A one-dimensional mixture of two Bose gases and three Fermi gases with contact repulsion

Spinless particles fill an infinite line, with ħ = 1, total density 1 and pair potentials λc δ(x − x′). We bound the ground-state energy per particle, E, at λ = 0.02, 0.1, 0.5 and 5.

Species | Density | Mass | c with A | c with B | c with C | c with D | c with E
A (boson) | 0.2 | 1 | 3 | 1 | 0 | 0 | 0
B (boson) | 0.5 | 4 | 1 | 4 | 3 | 0 | 3
C (fermion) | 0.1 | 1 | 0 | 3 | – | 3 | 1
D (fermion) | 0.1 | 1.25 | 0 | 0 | 3 | – | 2
E (fermion) | 0.1 | 4 | 0 | 3 | 1 | 2 | –

Bounds on E and e(γ) are rounded outwards (lower ones down, upper ones up). Gaps come from the printed numbers.

A Lieb–Liniger gas of density n, inverse mass μ and coupling g has the energy density μn³e(γ)/2, with γ = g/(μn). Here e rises from γ at weak coupling to π²/3, and is enclosed from its integral equation, at the unrounded γ. The lowest state of any symmetry is bosonic, so this is a lower bound for any set of species that share μ and g. Split H into such pieces, where the μ's of those that hold a species add to at most its 1/mass, and the g's of those that hold a pair to at most its λc. The pieces' energies add to a lower bound. Like fermions never meet, so their coupling counts as ∞.

λ | Piece | n | μ | g | γ | e(γ) ≥ | Energy
0.02 | BCE | 0.7 | 0.06 | 0.02 | 0.476 | 0.35127 | 0.00361
0.02 | AB | 0.7 | 0.078 | 0.02 | 0.366 | 0.28083 | 0.00376
0.02 | BC | 0.6 | 0.099 | 0.035 | 0.589 | 0.41948 | 0.00449
0.02 | BE | 0.6 | 0.013 | 0.00492 | 0.631 | 0.44360 | 0.00062
0.02 | CD | 0.2 | 0.07 | 0.06 | 4.29 | 1.6413 | 0.00046
0.02 | DE | 0.2 | 0.046 | 0.04 | 4.35 | 1.6532 | 0.00030
0.02 | A | 0.2 | 0.922 | 0.04 | 0.217 | 0.17707 | 0.00065
0.02 | C | 0.1 | 0.771 | ∞ | ∞ | 3.2898 | 0.00127
0.02 | D | 0.1 | 0.684 | ∞ | ∞ | 3.2898 | 0.00113
0.02 | E | 0.1 | 0.131 | ∞ | ∞ | 3.2898 | 0.00022
So E ≥ 0.0165. Unused coupling: BB 0.00008, BC 0.005, BE 0.03508.
0.1 | BCE | 0.7 | 0.07 | 0.1 | 2.04 | 1.064 | 0.01277
0.1 | AB | 0.7 | 0.071 | 0.1 | 2.01 | 1.054 | 0.01283
0.1 | BC | 0.6 | 0.109 | 0.2 | 3.06 | 1.367 | 0.01609
0.1 | CD | 0.2 | 0.35 | 0.3 | 4.29 | 1.641 | 0.00230
0.1 | DE | 0.2 | 0.18 | 0.2 | 5.56 | 1.855 | 0.00134
0.1 | A | 0.2 | 0.929 | 0.2 | 1.08 | 0.6759 | 0.00251
0.1 | C | 0.1 | 0.471 | ∞ | ∞ | 3.289 | 0.00077
0.1 | D | 0.1 | 0.27 | ∞ | ∞ | 3.289 | 0.00044
So E ≥ 0.0490. Unused coupling: BE 0.2.
0.5 | BCE | 0.7 | 0.084 | 0.5 | 8.50 | 2.192 | 0.0316
0.5 | AB | 0.7 | 0.084 | 0.5 | 8.50 | 2.192 | 0.0316
0.5 | BC | 0.6 | 0.082 | 1 | 20.3 | 2.731 | 0.0242
0.5 | CD | 0.2 | 0.63 | 1.5 | 11.9 | 2.429 | 0.0061
0.5 | DE | 0.2 | 0.166 | 1 | 30.1 | 2.894 | 0.0019
0.5 | A | 0.2 | 0.916 | 1 | 5.46 | 1.841 | 0.0067
0.5 | C | 0.1 | 0.204 | ∞ | ∞ | 3.289 | 0.0003
0.5 | D | 0.1 | 0.004 | ∞ | ∞ | 3.289 | 7×10⁻⁶
So E ≥ 0.102. Unused coupling: BE 1.
5 | BCE | 0.7 | 0.11 | 4.1 | 53.2 | 3.056 | 0.0577
5 | CDE | 0.3 | 0.14 | 0.89 | 21.2 | 2.751 | 0.0052
5 | AB | 0.7 | 0.14 | 5 | 51.0 | 3.046 | 0.0731
5 | CD | 0.2 | 0.658 | 14.11 | 107 | 3.170 | 0.0083
5 | A | 0.2 | 0.86 | 10 | 58.1 | 3.074 | 0.0106
5 | C | 0.1 | 0.092 | ∞ | ∞ | 3.289 | 0.0002
5 | D | 0.1 | 0.002 | ∞ | ∞ | 3.289 | 3×10⁻⁶
So E ≥ 0.155. Unused coupling: BB 10.9, BC 10.9, BE 10.9, CE 0.01, DE 9.11.

From above, a group of species shares one Lieb–Liniger wavefunction, with μ averaged over its particles and g over its pairs. Groups that overlap are independent, and add the mean field λc n n′ for each two of their species. Separate domains divide the line; n is then the density inside one, and its energy is weighted by its share.

λ | Group | Domain (share) | n | μ | g | γ | e(γ) ≤ | Energy
0.02 | A | 1 (1) | 0.2 | 1 | 0.06 | 0.300 | 0.2361 | 0.00094
0.02 | B | 1 (1) | 0.5 | 0.25 | 0.08 | 0.640 | 0.4490 | 0.00702
0.02 | C | 1 (1) | 0.1 | 1 | ∞ | ∞ | 3.290 | 0.00165
0.02 | D | 1 (1) | 0.1 | 0.8 | ∞ | ∞ | 3.290 | 0.00132
0.02 | E | 1 (1) | 0.1 | 0.25 | ∞ | ∞ | 3.290 | 0.00041
Mean field adds 0.00920, so E ≤ 0.0206.
0.1 | A | 1 (0.39) | 20/39 | 1 | 0.3 | 0.585 | 0.41705 | 0.01097
0.1 | C | 1 (0.39) | 10/39 | 1 | ∞ | ∞ | 3.2899 | 0.01081
0.1 | E | 1 (0.39) | 10/39 | 0.25 | ∞ | ∞ | 3.2899 | 0.00270
0.1 | B | 2 (0.61) | 50/61 | 0.25 | 0.4 | 1.95 | 1.0336 | 0.04340
0.1 | D | 2 (0.61) | 10/61 | 0.8 | ∞ | ∞ | 3.2899 | 0.00354
Mean field adds 0.00256, so E ≤ 0.0740.
0.5 | A | 1 (0.37) | 20/37 | 1 | 1.5 | 2.78 | 1.292 | 0.0378
0.5 | C | 1 (0.37) | 10/37 | 1 | ∞ | ∞ | 3.290 | 0.0120
0.5 | E | 1 (0.37) | 10/37 | 0.25 | ∞ | ∞ | 3.290 | 0.0030
0.5 | B | 2 (0.63) | 50/63 | 0.25 | 2 | 10.1 | 2.317 | 0.0912
0.5 | D | 2 (0.63) | 10/63 | 0.8 | ∞ | ∞ | 3.290 | 0.0033
Mean field adds 0.0135, so E ≤ 0.161.
5 | A | 1 (0.42) | 10/21 | 1 | 15 | 31.5 | 2.911 | 0.0660
5 | CE | 1 (0.42) | 10/21 | 0.625 | ∞ | ∞ | 3.290 | 0.0466
5 | B | 2 (0.58) | 25/29 | 0.25 | 20 | 92.8 | 3.153 | 0.1464
5 | D | 2 (0.58) | 5/29 | 0.8 | ∞ | ∞ | 3.290 | 0.0039
So E ≤ 0.263.

Method | λ = 0.02 | λ = 0.1 | λ = 0.5 | λ = 5
E ≥, pieces of one species (0.06 s per λ) | 0.0113 | 0.0287 | 0.052 | 0.066
E ≥, pieces of up to two species (0.1 s) | 0.0156 | 0.0457 | 0.094 | 0.145
E ≥, pieces of up to three species (0.1 s) | 0.0165 | 0.0490 | 0.102 | 0.155
E ≥, pieces of up to four species (0.1 s) | 0.0165 | 0.0490 | 0.102 | 0.155
E ≥, pieces of up to five species (0.1 s) | 0.0165 | 0.0490 | 0.102 | 0.155
E ≤, all independent | 0.0206 | 0.0748 | 0.283 | 2.367
E ≤, one group | 0.8719 | 0.8719 | 0.872 | 0.872
E ≤, all apart | 0.1087 | 0.2283 | 0.448 | 0.700
E ≤, best grouping | 0.0206 | 0.0740 | 0.161 | 0.263
best gap/upper bound | 20% | 34% | 37% | 41%